A trapped electron with 38 nuclei, in a field

An electron spin 1/2 has H = 400 Sᶻ + Σ A S·I (model values, MHz) with 6 × ³⁹K (I = 3/2, A = 20), 8 × ³⁹K (I = 3/2, A = 10) and 24 × ¹⁹F (I = 1/2, A = 6). Bound the lowest energy E at M = Sᶻ + Σ Iᶻ = −47/2, 1/2 and 47/2.

Bounds are rounded outwards (lower ones down, upper ones up), and the pieces' minima and the coefficients in Hψ/ψ are rounded down. Gains and percentages come from the printed bounds.

A star of bonds has no sign problem, so by Perron–Frobenius each group's total spin K is maximal in the lowest state, K = (9, 12, 12). Give each a piece A S·K + βSᶻ − μm, with m = Sᶻ + Kᶻ. These sum to H − μM if Σβ = 400 + 2μ, and then E ≥ μM + the sum of their minima. Their lower Breit–Rabi levels are −A/4 − μm − ½√(A²(K+½)² + 2Aβm + β²), or AK/2 ± β/2 − μm in the stretched states m = ±(K+½). With μ = 0, β = (222, 112, 66) gives E ≥ −205.540 − 118.614 − 70.582 = −394.736 at every M.

Barta's bound is E ≥ min Hψ/ψ for any ψ > 0, with the off-diagonal elements made negative. View a group as 2K qubits with n up, and take ψ = Π zⁿ. To the diagonal energy, flip-flops add −Σ|A|z(2K − n)/2 with the electron up, and −Σ|A|n/(2z) with it down.

M = −47/2. The basis state Sᶻ = −1/2, Kᶻ = (1, −12, −12) gives E ≤ −(400 + 20×1 − 10×12 − 6×12)/2 = −114. With μ = −8 the minima are:
  A = 20, β = 162, at m = −7/2: −5 − 28 − ½√(190² − 22680 + 162²) ≥ −132.580
  A = 10, β = 138, at m = −19/2: −2.5 − 76 − ½√(125² − 26220 + 138²) ≥ −124.460
  A = 6, β = 84, at m = −23/2: −1.5 − 92 − ½√(75² − 11592 + 84²) ≥ −110.000
So E ≥ −132.580 − 124.460 − 110.000 + 188 = −179.04. With z = (1.09, 0.353, 0.185), Hψ/ψ is at least:
  electron up, Σn = 9: −237.88 + 20.9n₁ + 6.765n₂ + 3.555n₃, least at (0, 0, 9): −205.885
  electron down, Σn = 10: −14 − 19.175n₁ − 19.165n₂ − 19.217n₃, least at (0, 0, 10): −206.17
So E ≥ −206.17 by Barta. Diagonalizing 121 states certifies [−171.115, −171.114], with ⟨Kᶻ⟩ ≈ (−2.43, −9.56, −11.24).

M = 1/2. The basis state Sᶻ = −1/2, Kᶻ = (9, 4, −12) gives E ≤ −(400 + 20×9 + 10×4 − 6×12)/2 = −274. With μ = −3.8 the minima are:
  A = 20, β = 101, at m = 13/2: −5 + 24.7 − ½√(190² + 26260 + 101²) ≥ −114.986
  A = 10, β = 161.4, at m = 3/2: −2.5 + 5.7 − ½√(125² + 4842 + 161.4²) ≥ −104.639
  A = 6, β = 130, at m = −15/2: −1.5 − 28.5 − ½√(75² − 11700 + 130²) ≥ −82.022
So E ≥ −114.986 − 104.639 − 82.022 − 1.9 = −303.547. With z = (2.06, 2.13, 1), Hψ/ψ is at least:
  electron up, Σn = 33: −684.4 + 30.6n₁ + 15.65n₂ + 6n₃, least at (0, 9, 24): −399.55
  electron down, Σn = 34: −14 − 14.855n₁ − 7.348n₂ − 6n₃, least at (18, 16, 0): −398.958
So E ≥ −399.55 by Barta. Diagonalizing 769 states certifies [−297.561, −297.560], with ⟨Kᶻ⟩ ≈ (6.11, 2.26, −7.45).

M = 47/2. The basis state Sᶻ = −1/2, Kᶻ = (9, 12, 3) gives E ≤ −(400 + 20×9 + 10×12 + 6×3)/2 = −359. With μ = −2.5 the minima are:
  A = 20, β = 94, at m = 17/2: −5 + 21.25 − ½√(190² + 31960 + 94²) ≥ −122.401
  A = 10, β = 113, at m = 21/2: −2.5 + 26.25 − ½√(125² + 23730 + 113²) ≥ −90.404
  A = 6, β = 188, at m = 9/2: −1.5 + 11.25 − ½√(75² + 10152 + 188²) ≥ −103.300
So E ≥ −122.401 − 90.404 − 103.300 − 58.75 = −374.855. With z = (6.81, 14.6, 25), Hψ/ψ is at least:
  electron up, Σn = 56: −4763.8 + 78.1n₁ + 78n₂ + 78n₃, least at (8, 24, 24): −395
  electron down, Σn = 57: −14 − 11.469n₁ − 5.343n₂ − 3.12n₃, least at (18, 24, 15): −395.474
So E ≥ −395.474 by Barta. Diagonalizing 121 states certifies [−367.700, −367.699], with ⟨Kᶻ⟩ ≈ (8.49, 10.54, 4.95).

Each bound's distance from the upper end of E's enclosure, relative to that end's gain below the basis state. The last two bounds optimize a log ψ that is quadratic in the n's:
M | gain | pieces | Barta | quadratic, lower | quadratic, upper
−47/2 | 57.114 | 14% | 61% | −171.29 (0.31%) | −171.113 (<0.01%)
1/2 | 23.56 | 25% | 433% | −302.49 (21%) | −297.537 (0.098%)
47/2 | 8.699 | 82% | 319% | −372.21 (52%) | −367.645 (0.62%)